Two-electron density-matrix bounds for singlet CN⁺, (8e, 8o)

The bond length is set to 1.18 Å. H is the Coulomb Hamiltonian of 8 electrons in the 8 natural orbitals of a ¹A₁ CASSCF/def2-SVP solution, with 2 inner orbitals (2 a₁) kept full. This finite model is defined by its integrals in double precision, and its lower bounds say nothing about the continuum.

Orbitals (C2v labels; main atomic weights):
1 (a₁): σ; N 2s 44%, C 2s 23%, C 2p 18%
2 (b₁), 3 (b₂): π; N 2p 59%, C 2p 40%
4 (a₁): nonbonding σ; N 2p 32%, C 2s 31%, N 2s 24%
5 (a₁): mixed σ; N 2p 33%, C 2p 32%, C 2s 24%
6 (b₁), 7 (b₂): π*; C 2p 59%, N 2p 40%
8 (a₁): σ*; C 2p 35%, N 2p 21%, N 2s 21%

The determinant Φ with occupations |22220000⟩ lies at −91.4947 hartree. E is H's lowest singlet eigenvalue, in millihartree (mEh) from there, and −E will be called the correlation energy. How closely does each positivity condition bound E, and what does it forbid?

Energy bounds are rounded outwards (lower ones down, upper ones up). The gaps and percentages that follow come from the printed numbers, and are rounded down where marked ≥.

⟨H⟩ is linear in the one- and two-electron density matrices (the moments), so its minimum under conditions that every state obeys is a lower bound, here certified in interval arithmetic. The minimizing moments are called the optimum. With annihilators a, occupations n = a†a and their total N, ⟨B†B⟩ ≥ 0 for any linear combination B of monomials aa (D), a†a† (Q) or a†a (G). For aaa (T1) or a†aa (T2), the three-electron terms cancel in ⟨B†B + BB†⟩ ≥ 0. The moments are spin-invariant, and obey the sum rules ⟨X(N − 8)⟩ = ⟨XS_z⟩ = 0 for X = 1 or a†a. So the 8 electrons form 10 singlet and 18 triplet pairs, as do the 8 holes. The 352 distinct moments fill blocks of these sizes.
operators | A₁ | A₂ | B₁ | B₂
D, Q, spin 0 | 16 | 4 | 8 | 8
D, Q, spin 1 | 8 | 4 | 8 | 8
G, spin 0 | 24 | 8 | 16 | 16
G, spin 1 | 24 | 8 | 16 | 16
T1, spin 1/2 | 52 | 32 | 42 | 42
T1, spin 3/2 | 12 | 16 | 14 | 14
T2, spin 1/2 | 160 | 96 | 128 | 128
T2, spin 3/2 | 64 | 48 | 56 | 56

H couples Φ by V = 229 mEh to a function with occupations |22202000⟩ that lies Δ = 295 above it, so those two alone reach about Δ/2 − √(V² + Δ²/4) = −125. Full CI (492 ¹A₁ functions) gives a state Ψ with the leading weights |22220000⟩ 0.695, |22202000⟩ 0.149, |21211100⟩ 0.035, |22111010⟩ 0.035, |21120110⟩ 0.014, |20220200⟩ 0.014 and occupations 1.985, 1.887, 1.887, 1.574, 0.422, 0.116, 0.116, 0.014. Ψ proves E ≤ −313.47 and is numerically exact, so a lower bound's gap to that is its own slack. Among cheaper upper bounds, CISD (51 functions) gives −256, CISDT (159 functions) gives −267 and CISDTQ (333 functions) gives −308.0.

In the ladder, Pauli caps each spin orbital at one electron. An eigenvalue is the least value of a condition's mean square over B with coefficients of norm 1, and the last column has those below −10⁻⁵ of the next two conditions, at each optimum.
conditions | E ≥ | gap | gap over −E | seconds | eigenvalues
D | −4614 | 4300.53 | 1372% | 0.04 | Q −2.7, G −11
D+Pauli | −3655 | 3341.53 | 1066% | 0.04 | Q −1.0, G −4.3
DQ | −2274 | 1960.53 | 625% | 0.05 | G −3.0, T1 −0.50
DG | −383.9 | 70.43 | 22% | 0.08 | Q −0.22, T1 −0.22
DQG | −358.4 | 44.93 | 14% | 0.1 | T1 −0.035, T2 −0.036
DQG+T1 | −337.5 | 24.03 | 7.7% | 0.2 | T2 −0.010
DQG+T2 | −317.11 | 3.64 | 1.2% | 1.4 | T1 −0.00034
DQG+T1+T2 | −317.10 | 3.63 | 1.2% | 1.5 | –

D alone lets orbital 1 [σ] hold 3.40 electrons, and Pauli closes 22% of the D gap.

The D+Pauli optimum violates Q, for example on orbitals 1 [σ] and 2 [π]. Take B₁ = a†₂↑a†₂↓ and B₂ = a†₁↑a†₁↓.
rounded mean of | Ψ | D+Pauli
B₁†B₁ = (1−n₂↑)(1−n₂↓) = 1 − n₂↑ − n₂↓ + n₂↑n₂↓ | 0.025 | 0.913
B₂†B₂ = (1−n₁↑)(1−n₁↓) = 1 − n₁↑ − n₁↓ + n₁↑n₁↓ | 0.002 | −0.030
B₁†B₂ = a₂↓a₂↑a†₁↑a†₁↓ = a†₁↑a†₁↓a₂↓a₂↑ | 0.003 | −0.831
The last column's −0.030 for B₂ is already impossible, and the cross term makes it worse. For B = B₁ + B₂, ⟨B†B⟩ = 0.913 − 0.030 − 2×0.831 = −0.779, against 0.033 in Ψ. In all, Q closes 41% of the D+Pauli gap. Imposing this 2×2 block alone gives E ≥ −3624, or 2.2% of the gain from Q. All of Q on these 2 orbitals gives E ≥ −3601, or 3.9% of that gain.

The DQ optimum violates G, for example on orbitals 2 [π] and 6 [π*]. Take B₁ = a†₆↑a₂↓ and B₂ = a†₂↑a₆↓.
rounded mean of | Ψ | DQ
B₁†B₁ = n₂↓(1−n₆↑) = n₂↓ − n₂↓n₆↑ | 0.922 | −0.271
B₂†B₂ = (1−n₂↑)n₆↓ = n₆↓ − n₂↑n₆↓ | 0.037 | −0.271
B₁†B₂ = a†₂↓a₆↑a†₂↑a₆↓ = −a†₂↑a†₂↓a₆↓a₆↑ | 0.144 | 1.229
The last column's −0.271 for B₁ is already impossible, and the cross term makes it worse. For B = B₁ − B₂, ⟨B†B⟩ = −0.271 − 0.271 − 2×1.229 = −3.000, against 0.671 in Ψ. In all, G closes 98% of the DQ gap. Imposing this 2×2 block alone gives E ≥ −2166, or 5.6% of the gain from G. All of G on these 2 orbitals gives E ≥ −2129, or 7.6% of that gain.

The DG optimum violates Q, for example on orbitals 2, 3 [π]. Take B₁ = a†₂↑a†₂↓ and B₂ = a†₃↑a†₃↓.
rounded mean of | Ψ | DG
B₁†B₁ = (1−n₂↑)(1−n₂↓) = 1 − n₂↑ − n₂↓ + n₂↑n₂↓ | 0.025 | −0.005
B₂†B₂ = (1−n₃↑)(1−n₃↓) = 1 − n₃↑ − n₃↓ + n₃↑n₃↓ | 0.025 | −0.005
B₁†B₂ = a₂↓a₂↑a†₃↑a†₃↓ = a†₃↑a†₃↓a₂↓a₂↑ | 0.004 | −0.112
The last column's −0.005 for B₁ is already impossible, and the cross term makes it worse. For B = B₁ + B₂, ⟨B†B⟩ = −0.005 − 0.005 − 2×0.112 = −0.234, against 0.058 in Ψ. In all, Q closes 36% of the DG gap. Imposing this 2×2 block alone gives E ≥ −380.1, or 15% of the gain from Q. All of Q on these 2 orbitals gives E ≥ −378.8, or 20% of that gain.

The DQG optimum violates T1, for example on orbitals 4 [nonbonding σ] and 5 [mixed σ]. For B = a₅↓a₅↑a₄↑ (braces are anticommutators), {B†, B} = n₄↑n₅↑n₅↓ + (1−n₄↑)(1−n₅↑)(1−n₅↓) = 1 − n₄↑ − n₅↑ − n₅↓ + n₄↑n₅↑ + n₄↑n₅↓ + n₅↑n₅↓ has the mean 0.006 in Ψ, but −0.013 in that optimum. In all, T1 closes 47% of the DQG gap. Imposing this inequality alone gives E ≥ −358.2, or 1.0% of the gain from T1. All of T1 on these 2 orbitals gives E ≥ −358.2, or 1.0% of that gain.

The DQG optimum violates T2, for example on orbitals 2 [π], 5 [mixed σ] and 6 [π*]. For B = a†₅↓a₆↑a₂↑, {B†, B} = n₂↑(1−n₅↓)n₆↑ + (1−n₂↑)n₅↓(1−n₆↑) = n₅↓ − n₂↑n₅↓ + n₂↑n₆↑ − n₅↓n₆↑ has the mean 0.006 in Ψ, but −0.011 in that optimum. In all, T2 closes 92% of the DQG gap. Imposing this inequality alone gives E ≥ −358.2, or 0.5% of the gain from T2. All of T2 on these 3 orbitals gives E ≥ −358.0, or 1.0% of that gain.

The DQG+T1 optimum violates T2, for example on orbitals 1 [σ], 5 [mixed σ] and 6, 7 [π*]. Take B₁ = a†₇↓a₇↑a₅↑, B₂ = a†₆↓a₆↑a₅↑ and B₃ = a†₁↓a₅↑a₁↑.
rounded mean of | Ψ | DQG+T1
{B₁†, B₁} = n₅↑n₇↑(1−n₇↓) + (1−n₅↑)(1−n₇↑)n₇↓ = n₇↓ + n₅↑n₇↑ − n₅↑n₇↓ − n₇↑n₇↓ | 0.0136 | 0.0084
{B₂†, B₂} = n₅↑n₆↑(1−n₆↓) + (1−n₅↑)(1−n₆↑)n₆↓ | 0.0136 | 0.0084
{B₃†, B₃} = n₁↑(1−n₁↓)n₅↑ + (1−n₁↑)n₁↓(1−n₅↑) | 0.0055 | 0.0050
{B₁†, B₂} = [n₅↑ + (1−n₅↑)]a†₆↓a†₇↑a₇↓a₆↑ = a†₆↓a†₇↑a₇↓a₆↑ | −0.0076 | −0.0080
{B₁†, B₃} = −[n₅↑ + (1−n₅↑)]a†₁↓a†₇↑a₇↓a₁↑ = −a†₁↓a†₇↑a₇↓a₁↑ | −0.0008 | −0.0020
{B₂†, B₃} = −[n₅↑ + (1−n₅↑)]a†₁↓a†₆↑a₆↓a₁↑ = −a†₁↓a†₆↑a₆↓a₁↑ | −0.0008 | −0.0020
For B = B₁ + B₂ + B₃, the last column gives ⟨B†B + BB†⟩ = 0.0084 + 0.0084 + 0.0050 − 2×0.0080 − 2×0.0020 − 2×0.0020 = −0.0022, against 0.0143 in Ψ. In all, T2 closes 85% of the DQG+T1 gap. Imposing this 3×3 block alone gains next to nothing. All of T2 on these 4 orbitals gains next to nothing.

The optima's moments, here and above, are uncertified. In this selection, n with no arrow counts both spins, and S is an orbital's spin.
rounded mean of | Ψ | DQG+T1+T2 | DQG+T1 | DQG | DQ
n₁ | 1.985 | 1.984 | 1.979 | 1.976 | 1.000
n₂, n₃ | 1.887 | 1.879 | 1.838 | 1.805 | 1.000
n₄ | 1.574 | 1.573 | 1.581 | 1.583 | 1.000
n₅ | 0.422 | 0.427 | 0.500 | 0.555 | 1.000
n₆, n₇ | 0.116 | 0.121 | 0.123 | 0.126 | 1.000
n₈ | 0.014 | 0.015 | 0.018 | 0.024 | 1.000
a†₅↑a†₅↓a₄↓a₄↑ | −0.353 | −0.351 | −0.327 | −0.314 | 0.187
a†₆↑a†₆↓a₂↓a₂↑ | −0.144 | −0.146 | −0.150 | −0.146 | −1.229
a†₆↑a†₆↓a₄↓a₄↑ | −0.038 | −0.039 | −0.058 | −0.087 | −0.221
S₅·S₆ | −0.028 | −0.028 | −0.031 | −0.042 | 0.000
S₂·S₄ | −0.027 | −0.028 | −0.035 | −0.032 | 0.000

So −317.10 ≤ E ≤ −313.47. CISD provably holds at least 256/358.4 ≥ 71.4% of the correlation energy by DQG, and 256/317.10 ≥ 80.7% by DQG+T1+T2.